A two-electron Si quantum dot in a magnetic field

Two electrons move in a continuous plane with ħω₀ = 0.5 meV of parabolic confinement and a perpendicular field of 0.5 T. Si is modelled by one band with m* = 0.19, dielectric constant 11.7 and |g*| = 2, taking 1 hartree = 27211.4 meV and μ_B = 0.057884 meV/T as exact. Is the ground state a singlet or a triplet?

Bounds on ε, on energies and on the fields at which levels change order are rounded outwards (lower ones down, upper ones up). Percentages come from the printed bounds.

In meV, ½ħω_c = 0.057884 × 0.5/0.19 = 0.15233, ħω = √(0.5² + 0.15233²) = 0.52269, and the effective hartree is 27211.4 × 0.19/11.7² = 37.769. So the relative motion is p² + r²/4 + λ/r with λ = √(37.769/0.52269) = 8.5005. If λ/r raises its lowest level of angular momentum m by ε, the energy is 0.52269(2 + m + ε) − 0.15233m, less 2 × 0.057884 × 0.5 = 0.05788 for the triplets of odd m. Only m ≥ 0 can win.

In the free state, Bazley gives ε ≥ min(λ/⟨r⟩, 2), and first order ε ≤ λ⟨r⟩/(2m + 1). The tangent 1/r ≥ 3/2a − r²/2a³ leaves an oscillator.
m | ⟨r⟩ | Bazley | a | tangent | first order
0 | √(π/2) | 2.000 | 2.7 | 4.7225 + 1(√0.1363 − 1), so 4.091 | 10.654
1 | (3/2)√(π/2) | 2.000 | 2.8 | 4.5538 + 2(√0.2255 − 1), so 3.503 | 5.327
2 | (15/8)√(π/2) | 2.000 | 3.1 | 4.1131 + 3(√0.4293 − 1), so 3.078 | 3.996

Now let f be that state times n powers of r. Rayleigh–Ritz gives upper bounds, and the inner projection λ/r ≥ λ|g⟩⟨g|r|g⟩⁻¹⟨g|, on the functions g = (free Hamiltonian − energy)f, gives lower ones.
m | at λ = 0 | simple bounds | n = 8
0 | 1.045 | [3.183, 6.615] | [3.56218, 3.56219]
1 | 1.358 | [3.188, 4.143] | [3.43658, 3.43659]
2 | 1.786 | [3.394, 3.875] | [3.56536, 3.56537]
The tangent at a = 3.3 puts m = 3 above 3.545 even with the Zeeman term, and rises by about 0.23 for each further m. So the ground state is the m = 1 triplet, with the m = 0 singlet 0.12559 to 0.12561 meV higher. Of the listed m, the simple bounds would leave m = 0, 1 and 2 open.

The first five m have these energies at other fields, where a higher m may lie lower.
B (T) | ħω | λ | m = 0 | m = 1 | m = 2 | m = 3 | m = 4
0 | √(0.25 + 0²) = 0.5000 | 8.691 | [3.444, 3.445] | [3.524, 3.525] | [3.735, 3.736] | [4.031, 4.032] | [4.381, 4.382]
0.125 | √(0.25 + 0.03808²) = 0.5014 | 8.679 | [3.452, 3.453] | [3.479, 3.480] | [3.667, 3.668] | [3.912, 3.913] | [4.240, 4.241]
0.25 | √(0.25 + 0.076163²) = 0.50577 | 8.642 | [3.474, 3.475] | [3.450, 3.451] | [3.617, 3.618] | [3.812, 3.813] | [4.120, 4.121]
0.75 | √(0.25 + 0.2285²) = 0.5497 | 8.289 | [3.700, 3.701] | [3.476, 3.477] | [3.572, 3.573] | [3.589, 3.590] | [3.837, 3.838]
1 | √(0.25 + 0.3047²) = 0.5855 | 8.032 | [3.882, 3.883] | [3.560, 3.561] | [3.629, 3.630] | [3.566, 3.567] | [3.797, 3.798]
1.5 | √(0.25 + 0.4570²) = 0.6774 | 7.467 | [4.337, 4.338] | [3.826, 3.827] | [3.853, 3.854] | [3.648, 3.649] | [3.860, 3.861]

These selected pairs of levels provably change order:
m | n | between (T) | width/upper end | time
0 and 1 | 2 | not resolved | – | –
0 and 1 | 3 | 0.01 and 1.10 | 99% | 0.43 s
0 and 1 | 4 | 0.133 and 0.195 | 32% | 0.34 s
0 and 1 | 6 | 0.19130 and 0.19131 | 0.0052% | 0.16 s
1 and 3 | 8 | 1.01602 and 1.01603 | 0.00098% | 0.26 s
1 and 2 | 8 | 1.93925 and 1.93926 | 0.00052% | 0.30 s